Borromean windows of AAAAB and its parts, in Gaussian wells

Particles move in the three-dimensional continuum at zero total momentum, with H = Σkᵢpᵢ² + gΣxᵢⱼ v(rᵢⱼ), p = −i∇ and v(r) = −exp(−r²). Here k = ħ²/2m is 1/5 for A and 1 for B, and x is 0 for AA and 1 for AB. Like particles are bosons. For AAB, AAAB and AAAAB, numbered as written, bound the critical g above which H has negative spectrum. Which can be bound while none of their parts is?

Bounds are rounded outwards (lower ones down, upper ones up), which can only narrow a proved window. The table's ratios come from the printed bounds, and are also rounded outwards.

Counting nodes at zero energy shows that p² + gv first binds at g₀ ∈ [2.684, 2.6841]. So a pair binds at g₀(kᵢ + kⱼ)/x, which is in [3.220, 3.221] for AB.
If the kinetic energy T is at least Σaᵢⱼpᵢⱼ², with each pᵢⱼ conjugate to rᵢⱼ, then H ≥ 0 for g ≤ g₀ min(a/x). The naive shares (kᵢ + kⱼ)/(number of bodies − 1) drop each pair's overall motion, and Hall and Post's (kᵢ + kⱼ)(mᵢ + mⱼ)/Σm do not. Better still, take a simplex with squared edges Dᵢⱼ, put (Dⱼₗ − Dᵢₗ)/2Dᵢⱼ of each spectator's pₗ into pᵢⱼ, match T whenever pᵢ = −pⱼ and the rest vanish, and tune D until a is nearly proportional to x. Shares and their equations are exact rationals, used unrounded, and decimals of a/x are rounded down. In the other direction, a trial state has negative energy above g = ⟨T⟩/⟨−Σxv⟩.

AAB. For AB, the naive a/x = 3/5 gives 1.610, and Hall and Post's 0.6545 gives 1.756. Edges D₁₂ = 24 and D₁₃ = 26 give p₁₂ = (p₁ − p₂)/2 and p₁₃ = (p₁ − p₃)/2 + (1/26)p₂. Matching needs
a₁₂ + 0.4260 a₁₃ ≈ 0.4
(1/4) a₁₂ + 1.2899 a₁₃ ≈ 1.2
so T = 0.004 p₁₂² + 0.9295 (p₁₃² + p₂₃²). Now a/x ≥ 0.9295, and nothing binds up to 2.494. A Gaussian with ⟨r²⟩ ≈ (2.78, 3.00) has ⟨T⟩ ≤ 1.398 and ⟨Σxv⟩ ≤ −0.3849, so its energy is negative from g = 3.633.

AAAB. For AB, the naive a/x = 2/5 gives 1.073, and Hall and Post's 9/20 gives 1.207. Edges D₁₂ = 300 and D₁₄ = 301 give p₁₂ = (p₁ − p₂)/2 and p₁₄ = (p₁ − p₄)/2 + (1/602)(p₂ + p₃). Matching needs
(3/2) a₁₂ + 0.4967 a₁₄ ≈ 0.4
(1/2) a₁₂ + 1.5033 a₁₄ ≈ 1.2
so T ≈ 0.002647 (p₁₂² + p₁₃² + p₂₃²) + 0.7973 (p₁₄² + p₂₄² + p₃₄²). Now a/x ≥ 0.7973, and nothing binds up to 2.139. A Gaussian with ⟨r²⟩ ≈ (3.00, 3.00) has ⟨T⟩ ≤ 1.801 and ⟨Σxv⟩ ≤ −0.5773, so its energy is negative from g = 3.120.

AAAAB. For AB, the naive a/x = 3/10 gives 0.805, and Hall and Post's 12/35 gives 0.920. Edges D₁₂ = 39 and D₁₅ = 37 give p₁₂ = (p₁ − p₂)/2 and p₁₅ = (p₁ − p₅)/2 − (1/37)(p₂ + p₃ + p₄). Matching needs
2 a₁₂ + 0.5555 a₁₅ ≈ 0.4
(3/4) a₁₂ + 1.6711 a₁₅ ≈ 1.2
so T ≈ 0.0006242 (p₁₂² + p₁₃² + p₁₄² + p₂₃² + p₂₄² + p₃₄²) + 0.7178 (p₁₅² + p₂₅² + p₃₅² + p₄₅²). Now a/x ≥ 0.7178, and nothing binds up to 1.926. A Gaussian with ⟨r²⟩ ≈ (3.17, 3.00) has ⟨T⟩ ≤ 2.157 and ⟨Σxv⟩ ≤ −0.7697, so its energy is negative from g = 2.803.

Sums of correlated Gaussians (their number and time in brackets) give upper bounds. The last column is the critical g relative to the g at which one of the cluster's pairs first binds, so it is at most 1.
cluster | critical g ≥ | ≤, small basis | ≤, large basis | ratio
AAB | 2.494 | 2.905 (8, 0.1 s) | 2.898 (32, 1.1 s) | [0.774, 0.900]
AAAB | 2.139 | 2.624 (6, 0.2 s) | 2.616 (28, 3.8 s) | [0.664, 0.813]
AAAAB | 1.926 | 2.414 (6, 0.8 s) | 2.410 (28, 23 s) | [0.597, 0.749]
AAB is bound with no bound part for 2.898 < g ≤ 3.220. AAAB has negative spectrum before any pair does, but AAB is only excluded up to 2.494, so which of them binds first is undecided. AAAAB has negative spectrum before any pair does, but AAAB is only excluded up to 2.139, so which of them binds first is undecided.